Exactly solvable pieces for the spin-3/2 Heisenberg model on the hyperhoneycomb lattice, J = (1, 2/3)

Spins 3/2 sit on the infinite hyperhoneycomb lattice (the three-coordinated net (10,3)-b). Its 3D cell has four sites (A1 to A4), and A2(0,1,0) is A2 shifted by (0,1,0) cells. Each cell's six bonds form two symmetry classes:
class 1, J₁ = 1: A1–A4, A2–A3 (making dimers)
class 2, J₂ = 2/3: A1–A2, A1–A2(0,1,0), A3–A4(0,0,−1), A3–A4(1,0,−1) (making chains)
H = Σ J Sᵢ·Sⱼ counts each bond once, with ħ = 1. Bound the ground-state energy per site, e.

Decimal bounds are rounded outwards (lower ones down, upper ones up). Gaps and percentages come from the printed numbers.

Let cₖ be the mean of ⟨S·S⟩ over class k. The classes have 1/2 and 1 bonds per site, so e = (1/2)c₁ + (2/3)c₂. An operator inequality on a small piece, averaged over its symmetry copies, constrains c₁ and c₂ in any state. Minimizing e under such constraints gives a lower bound. A piece's sites are numbered as listed, and a sum of spins shares its letter with its quantum number.

Single bonds allow −15/4 ≤ c₁, c₂ ≤ 9/4, so e ≥ −35/8, with the optimum c = (−15/4, −15/4).

Stars.
(a) On the two-arm star {A1, A2, A4}, K = S₂+S₃ and T = S₁+K give S₁·K = (1/2)T(T+1) − (1/2)K(K+1) − 15/8, with minimum −6 at (K, T) = (3, 3/2) (next −9/2 at (2, 1/2), then −7/2 at (3, 5/2)). Its bonds 1–3 (class 1) and 1–2 (class 2) give c₁ + c₂ ≥ −6, which the last optimum's −15/2 violates.
(b) On the three-arm star {A1, A2, A4, A2(0,1,0)}, K = S₂+S₃+S₄ and T = S₁+K give S₁·K = (1/2)T(T+1) − (1/2)K(K+1) − 15/8, with minimum −33/4 at (K, T) = (9/2, 3) (next −27/4 at (7/2, 2), then −21/4 at (5/2, 1)). Its bonds 1–3 (class 1) and 1–2, 1–4 (class 2) give c₁ + 2c₂ ≥ −33/4, which the last optimum's −45/4 violates.
By (a) and (b), e = (1/3)(c₁ + c₂) + (1/6)(c₁ + 2c₂) ≥ −2 − 11/8 = −27/8, now at c = (−15/4, −9/4).

Trial states give upper bounds.
Put A2 and A4 down and A1 and A3 up in every cell. Then 2 of 2 and 4 of 4 bonds are antiparallel, so c = (−9/4, −9/4) and e ≤ −21/8 = −2.625.
On each antiparallel bond, with i up and j down, now apply exp(−2iθ SˣᵢSʸⱼ), and write s = sin θ, u = cos θ. These gates commute, and a partner of spin S shortens a site's mean spin by u^(2S). Summing 2S over a site's partners gives m = 9. With g = uᵐ⁻¹, a gated bond's ⟨S·S⟩ is multiplied by gᵢgⱼ + s(gᵢ + gⱼ):
  c₁ = −(9/4)u¹⁶ − (9/2)su⁸
  c₂ = −(9/4)u¹⁶ − (9/2)su⁸
At s = 0.12, c ≈ (−2.513056, −2.513056) and e ≤ −2.9318.

Each row keeps the pieces above it, except in the last column. Gaps run from the exact fractions above to the −2.9318 of the gated state, relative to its magnitude.
pieces added | inequalities kept for these pieces (the strongest for each left side) | e ≥ | gap | e ≥ from these and single bonds
single bonds | 4 | −4.3750 | 49% | −4.3750
stars | 3 | −3.3750 | 15% | −3.3750
Of the inequalities kept in all rows together, one isn't printed above, as no bound in the table needs it.

So −3.3750 ≤ e ≤ −2.9318. The gated state leaves slack 0.9739 in (a) and 0.7108 in (b). Multiplied by 1/3 and 1/6, that is 73% and 27% of the gap of 0.4432. With e ≤ −2.9318, the inequalities above force c₁ ≤ −1.090; −3.580 ≤ c₂ ≤ −1.585.

Varying J₂ alone also uses:
  2c₂ ≥ −6, from equal weights on the two-arm star {A1, A2, A2(0,1,0)}
The bound is then a broken line:
J₂ | optimal c | e ≥
0 to 1 | (−15/4, −9/4) | −15/8 − (9/4)J₂
1 to 2 | (−9/4, −3) | −9/8 − 3J₂